Quantum free energy of scalar vibrations on a two-dimensional net with coordination 3, 5 and 6 at T = 1/4

The infinite net has sites A, B and C in each cell (r₁,r₂). The bonds are A–A(0,1), A–B, A–C, A–C(0,−1), B–C(1,−1), B–C(1,1), C–C(0,1) and their translates, where a bare letter means cell 0. Each site has one displacement u, with mass 1. Bonds have energy ½κ(u − u′)², with κ = 1 on every bond. With ħ and Boltzmann's constant 1, bound W, the excess of the quantum over the classical free energy per mode.

Bounds are rounded outwards (lower ones down, upper ones up), and the gaps between them come from the printed numbers.

W is the mean of g = T ln(sinh y/y), y = 2√x, over the eigenvalues x = ω² of D, the matrix of force constants. As a sum of T ln(1 + x/ν²) over Matsubara frequencies ν, g(x) has derivatives of alternating sign. The absolute entries of D map the site weights (3, 2, 4) to (31, 17, 42), at most 21/2 times as much, so x ≤ 21/2.

Summing the squares in a row of Dᵏ gives the diagonal of D²ᵏ.
At A, D²: 5² + 5×1² = 30; D⁴: 30² + 4×9² + 8² + 2×2² + 10×1² = 1306; D⁶: 194² + 4×70² + 56² + 2×28² + 2×14² + 6×12² + 2×10² + 3×4² + 6×2² + 10×1² = 63478.
At B, D²: 3² + 3×1² = 12; D⁴: 12² + 2×9² + 8² + 2² + 12×1² = 386; D⁶: 2×72² + 62² + 56² + 28² + 2×14² + 8×12² + 2×10² + 2×4² + 8×2² + 10×1² = 19950.
At C, D²: 6² + 6×1² = 42; D⁴: 42² + 2×11² + 4×9² + 5×2² + 6×1² = 2356; D⁶: 310² + 2×106² + 2×72² + 2×70² + 2×30² + 3×28² + 4×14² + 2×12² + 3×4² + 2×3² + 6×2² + 8×1² = 144062.

For k = 0, 1, …, the moments mₖ = ⟨xᵏ⟩ begin 1, 14/3, 28, 566/3, 4048/3, 29984/3, 75830, 1758148/3. The means of (21/2 − x)xᵏ begin 35/6, 21, 316/3, 1895/3, 12520/3, 29114.

A Gauss, Radau or Lobatto rule replaces the spectrum by a few weighted nodes with the same moments up to order K, fixing none, one or both ends of x's range as nodes. The others are the roots of a polynomial that is orthogonal under the weight which vanishes at those ends. The rule integrates a Hermite interpolant of g, whose remainder has one sign, so rules with a node at 0 give lower bounds and the others upper bounds.
K = 1: Lobatto gives (5/9) g(0) + (4/9) g(21/2), so W ≥ 0.435.
   Gauss gives g(14/3), so W ≤ 0.541.
K = 2: Radau gives (2/9) g(0) + (7/9) g(6), so W ≥ 0.508.
   Radau gives (175/207) g(18/5) + (32/207) g(21/2) ≈ 0.37356 + 0.15145, so W ≤ 0.526.
K = 3: Lobatto gives (223/1422) g(0) + 0.7634 g(316/63) + (496/6219) g(21/2) ≈ 0 + 0.4364 + 0.0781, so W ≥ 0.5145.
   Gauss, from the roots of 28x² − 261x + 434, gives 0.498807 g(2.16627) + 0.501193 g(7.15516) ≈ 0.1457 + 0.3733, so W ≤ 0.5190.
K = 4: Radau, from the roots of 217x² − 2282x + 4919, gives 0.07027 g(0) + 0.51459 g(3.0267) + 0.41514 g(7.4894) ≈ 0 + 0.19792 + 0.31969, so W ≥ 0.51761.
   Radau, from the roots of 3122x² − 26509x + 39058, gives 0.432247 g(1.89736) + 0.5413946 g(6.593671) + 0.026358 g(21/2) ≈ 0.112850 + 0.379821 + 0.025823, so W ≤ 0.51850.
K = 5: Lobatto, from the roots of 19529x² − 189940x + 365295, gives 0.051935 g(0) + 0.471280 g(2.63957) + 0.463906 g(7.08648) + 0.0128793 g(21/2) ≈ 0 + 0.162149 + 0.343137 + 0.012618, so W ≥ 0.51790.
   Gauss, from the roots of 1037x³ − 14334x² + 55468x − 53146, gives 0.29526 g(1.4351) + 0.38984 g(4.5657) + 0.314897 g(7.82182) ≈ 0.06058 + 0.20737 + 0.25024, so W ≤ 0.51819.
K = 6: Radau, from the roots of 26573x³ − 426977x² + 2048858x − 2714471, gives 0.03502 g(0) + 0.393320 g(2.18323) + 0.353576 g(5.75582) + 0.2180872 g(8.129033) ≈ 0 + 0.115610 + 0.224237 + 0.178192, so W ≥ 0.518039.
   Radau, from the roots of 1195213x³ − 14803954x² + 49351918x − 39774286, gives 0.2231222 g(1.189753) + 0.379763 g(3.76274) + 0.3904997 g(7.433544) + 0.0066153 g(21/2) ≈ 0.0387969 + 0.1737664 + 0.2990829 + 0.0064809, so W ≤ 0.518128.

Gaps are relative to the last row's midpoint, W ≈ 0.518, and K = 9 is skipped.
K | W ≥ | W ≤ | gap/W
6 | 0.518039 | 0.518128 | 0.017%
7 | 0.518058 | 0.518086 | 0.0054%
8 | 0.5180728 | 0.5180812 | 0.0016%
10 | 0.51807626 | 0.51807707 | 0.00016%
11 | 0.51807647 | 0.51807676 | 5.6×10⁻⁵%
These rules and 20 exact moments took 0.07 s. The Wigner–Kirkwood series begins 7/9 − 28/45 + 9056/8505 − 32384/14175 ≈ −1.064, with growing terms from the second on. At K = 8, knowing only x ≤ 21 gives W ≤ 0.5180835, and having no ceiling W ≤ 0.5180860, which multiply the gap by 1.3 and 1.6.

The derivatives of √x and ln x alternate too, so the K = 11 rules put the zero-point energy per mode at 1.0299 ≤ ⟨ω⟩/2 ≤ 1.0316. For the classical free energy T⟨ln(ω/T)⟩ they give only the upper bound 0.5120, since the lower rule has a node at ω = 0.